Frustrating spins 1/2 on a triangulated polyhedron with 10 vertices

All 10 sites have spin s = 1/2. H = Σ J Sᵢ·Sⱼ over 24 bonds:
J = 1 on 1–3, 1–5, 2–3, 2–9, 3–4, 4–5, 4–8, 4–9, 5–6, 5–7, 6–9, 7–8, 8–10, 9–10
J = x on 1–2, 1–6, 2–6, 3–5, 3–9, 5–8, 6–7, 6–10, 7–10, 8–9
As x rises from 0, bound the first point x* at which the ground state's total spin changes.

Bounds are rounded outwards (lower ones down, upper ones up), and the intercepts and slopes of the states' lines are rounded up. Percentages come from the printed bounds.

Write H = A + xB. For x ≤ 0, Lieb–Mattis applies to the sublattices {1,2,4,6,7,10} and {3,5,8,9}, of spins 6×1/2 = 3 and 4×1/2 = 2, so S = 1. Let E be the lowest energy with S = 1, and F that of the other 5 sectors. Certified diagonalization (<0.1 s) gives, at x = 0:
S | multiplets | energy ≥ | slope ⟨B⟩ ≤
0 | 42 | −4.549 | 1.342
1 | 90 | −5.253 | 2.110
2 | 75 | −4.001 | 2.157
3 | 35 | −2.153 | 2.210
4 | 9 | 0.275 | 2.427
The one sector left out has energy ≥ 3.499.

Split B into solvable pieces, with S(…) summing spins:
  S(3,8)·S(5,9) ≥ −1×(1 + 1) = −2
  0.5 S(1,2,6)² ≥ 0.5×(1/2)×(3/2) = 0.375; likewise S(6,7,10)²
Subtract the squares' s(s+1) terms, 3×0.75 = 2.25. So B ≥ −2 + 2×0.375 − 2.25 = −3.5. By Weyl, F ≥ −4.549 − 3.5x while E's state at x = 0 gives E ≤ −5.252 + 2.11x, so x* ≥ 0.703/5.61 ≥ 0.125.

E and F are concave, so they lie above their chords and below their states' lines ⟨A⟩ + x⟨B⟩. The spin holds while one of E's lines is under F's chords, and has changed once one of F's lines is under E's chords. A coarse scan first finds the spin changed at x = 0.5, so start there.
x = 0.5: E ≥ −4.332 with line −5.005 + 1.35x, and F ≥ −4.512 (S = 0) with line −4.256 − 0.508x.
  −5.005 + 1.35x minus F's chord is −0.456 at 0 and 0.182 at 0.5, so x* ≥ 0.5×0.456/0.638 ≥ 0.357.
  −4.256 − 0.508x minus E's chord is 0.997 at 0 and −0.178 at 0.5, so x* ≤ 0.5×0.997/1.175 ≤ 0.425.
x = 0.4: E ≥ −4.482 with line −5.137 + 1.64x, and F ≥ −4.465 (S = 0) with line −4.296 − 0.419x.
  [0, 0.4] is safe: at worst, at 0.4, −4.481 < −4.465.
  −5.137 + 1.64x minus F's chord is −0.016 at 0.4 and 0.195 at 0.5, so x* ≥ 0.4 + 0.1×0.016/0.211 ≥ 0.4075.
  −4.296 − 0.419x minus E's chord is 0.0184 at 0.4 and −0.1735 at 0.5, so x* ≤ 0.4 + 0.1×0.0184/0.1919 ≤ 0.4096.
x = 0.41: E ≥ −4.4655 with line −5.1281 + 1.6162x, and F ≥ −4.4692 (S = 0) with line −4.2939 − 0.4274x.
  −5.1281 + 1.6162x minus F's chord is −0.01662 at 0.4 and 0.003742 at 0.41, so x* ≥ 0.4 + 0.01×0.01662/0.020362 ≥ 0.4081.
  −4.2939 − 0.4274x minus E's chord is 0.01714 at 0.4 and −0.003634 at 0.41, so x* ≤ 0.4 + 0.01×0.01714/0.020774 ≤ 0.4083.

So 0.4081 ≤ x* ≤ 0.4083. The width is 0.049% of the lower end, and Weyl's bound reached 31% of that end. To first order in x, S = 0 would cross at (−4.549 + 5.253)/(2.11 − 1.342) ≈ 0.917. Classical spins start to cant near 0.324. Further diagonalization finds a ground state with S = 0 at x = 0.41, 0.5, 1, 1.5, 2, 3, 5 and 10.